Barta bounds for the 8hδ level of NaH¹¹⁺ at R = 1.2

An electron in ℝ³ has H = −½Δ − 11/r_A − 1/r_B in atomic units, with A and B fixed 1.2 apart. With ξ = (r_A+r_B)/1.2 and η = (r_B−r_A)/1.2, 8hδ is ρ²e^(2iφ)f(ξ)g(η), in cylindrical ρ and φ, where f has 2 nodes and g has 3 nodes. We enclose its energy E without any integral.

Bounds are rounded outwards (lower ones down, upper ones up). Gaps come from the printed bounds.

For E = −(25/18)p², 2r_Ar_B(H−E) acts on fg as the sum of
X = −(ξ²−1)∂² − 6ξ∂ + p²(ξ²−1) − 14.4ξ and Y = −(1−η²)∂² + 6η∂ + p²(1−η²) − 12η.
X's third eigenvalue α and Y's fourth β grow with p and cancel at 8hδ, so α + β ≥ 0 at some p proves E ≥ −(25/18)p². Barta's inequality, applied between the nodes, keeps them within the ranges of Xf/f and Yg/g for trial functions with the right numbers of nodes. These ratios have poles unless Xf and Yg vanish at the nodes.

From below, take p = 0.905, t = (ξ−1)/(ξ+1) in [0,1), and f = (ξ+1)^(4.956) e^(−0.905ξ)h(t). Then Xf/f has the term (1.81×7.956 − 14.4)ξ ≥ 0.00036, and the rest is −23.8384 − 34.4739t − [t(1−t)²h″ + (3 + 4.292t − 10.912t²)h′]/h. Put h = (t−0.6759)(t−0.8023)exp(∫v dt) with v ≈ 2.0903 − 0.9310t, which makes Xf vanish at 0.6759 and 0.8023. That makes the rest
−21.9313 − 13.4559t + 24.5164t² − 18.5235t³ + 5.6253t⁴ − 0.8667t⁵,
whose turning and end values are −21.9313 at t = 0, −24.5268 at 0.54, −24.4692 at 0.79 and −24.6357 at 1. Adding the ξ term's 0.00036, α ≥ −24.636.
Put g = (η+0.42)(η−0.194)(η−0.688)exp(∫v dη) with v ≈ 1.0018 − 0.0046η − 0.0135η², which makes Yg vanish at −0.42, 0.194 and 0.688. Then Yg/g = 0.8190 − 12η − 0.8190η² − (1−η²)(0.9990 − 0.0362η − 0.0270η² + 0.0001η³ + 0.0002η⁴) + 6η(1.0018 − 0.0046η − 0.0135η²) − (−24.9523 − 6.0689η + 0.0399η² + 0.0810η³), the last bracket coming from differentiating the factor (η+0.42)(η−0.194)(η−0.688). That is
24.7723 + 0.1158η + 0.1396η² − 0.1982η³ − 0.0272η⁴ + 0.0001η⁵ + 0.0002η⁶,
whose turning and end values are 24.9673 at η = −1, 24.7550 at −0.27, 24.8475 at 0.68 and 24.8026 at 1. So β ≥ 24.754, α + β ≥ 0.118, and E ≥ −(25/18)(0.905)² ≥ −1.1376. Here and below, coefficients are shown rounded, but each step and value uses the exact ones.

From above, take p = 0.895, and f = (ξ+1)^(5.044) e^(−0.895ξ)h(t). Then Xf/f has the term (1.79×8.044 − 14.4)ξ ≤ −0.00124, and the rest is −24.1608 − 35.5299t − [t(1−t)²h″ + (3 + 4.508t − 11.088t²)h′]/h. Put h = (t−0.6833)(t−0.8061)exp(∫v dt) with v ≈ 3.0837 − 2.2403t, which makes Xf vanish at 0.6833 and 0.8061. That makes the rest
−25.2996 − 13.7014t + 49.0610t² − 55.7993t³ + 23.8540t⁴ − 5.0188t⁵,
whose turning and end values are −25.2996 at t = 0, −26.4874 at 0.20, −25.1042 at 0.69 and −26.9042 at 1. Adding the ξ term's −0.00124, α ≤ −25.105.
Put g = (η+0.419)(η−0.194)(η−0.688)exp(∫v dη) with v ≈ 1.0011 − 0.0185η + 0.0065η², which makes Yg vanish at −0.419, 0.194 and 0.688. Then Yg/g = 0.8010 − 12η − 0.8010η² − (1−η²)(0.9836 − 0.0240η + 0.0135η² − 0.0002η³ + (4×10⁻⁵)η⁴) + 6η(1.0011 − 0.0185η + 0.0065η²) − (−25.0100 − 5.9590η + 0.1051η² − 0.0393η³)
= 24.8274 − 0.0105η − 0.0471η² + 0.0548η³ + 0.0134η⁴ − 0.0002η⁵ + (4×10⁻⁵)η⁶,
whose turning and end values are 24.7497 at η = −1, 24.8280 at −0.10, 24.8177 at 0.58 and 24.8379 at 1. So β ≤ 24.838, α + β ≤ −0.267, and E ≤ −(25/18)(0.895)² ≤ −1.112.

At p = 0.905, α's floor −24.636 becomes −28.06 with the node 0.6759 at 0.6659, −63.20 with the node 0.6759 at 0.6859, −119.83 with the node 0.8023 at 0.7923 and −33.38 with the node 0.8023 at 0.8123. At p = 0.905, β's floor 24.754 becomes 20.89 with the node −0.42 at −0.47, 12.48 with the node −0.42 at −0.37, 11.81 with the node 0.194 at 0.144, 17.34 with the node 0.194 at 0.244, 5.60 with the node 0.688 at 0.638 and 14.46 with the node 0.688 at 0.738. Without (ξ+1)^(4.956), Xf/f would fall like −8.97ξ and give no bound.

Tuning p, the nodes and the polynomials in the two exponents, of the listed degrees in t and η, gives these bounds on E. It starts from a fit to the finite-difference results below. The slack is how far the floors lie under α and β at the true p.
degrees | lower | upper | gap/(−E) | slack under α, β | time
2, 3 | −1.1302 | −1.1208 | 0.83% | 0.05, 0.0004 | 0.1 s
2, 4 | −1.1302 | −1.1208 | 0.83% | 0.05, 3×10⁻⁵ | 0.2 s
3, 5 | −1.1289 | −1.1270 | 0.17% | 0.005, 2×10⁻⁶ | 0.2 s
3, 6 | −1.1289 | −1.1270 | 0.17% | 0.005, <10⁻⁶ | 0.2 s
4, 7 | −1.12880 | −1.12863 | 0.015% | 0.002, <10⁻⁶ | 0.2 s
5, 9 | −1.128765 | −1.128721 | 0.0039% | 0.0002, <10⁻⁶ | 0.3 s
6, 11 | −1.1287615 | −1.1287555 | 0.00053% | 6×10⁻⁵, <10⁻⁶ | 0.7 s

Finite differences, uncertified, give E ≈ −1.12876 and α = −β ≈ −24.82, with f vanishing at t ≈ 0.678 and 0.804 and g vanishing at η ≈ −0.420, 0.194 and 0.688.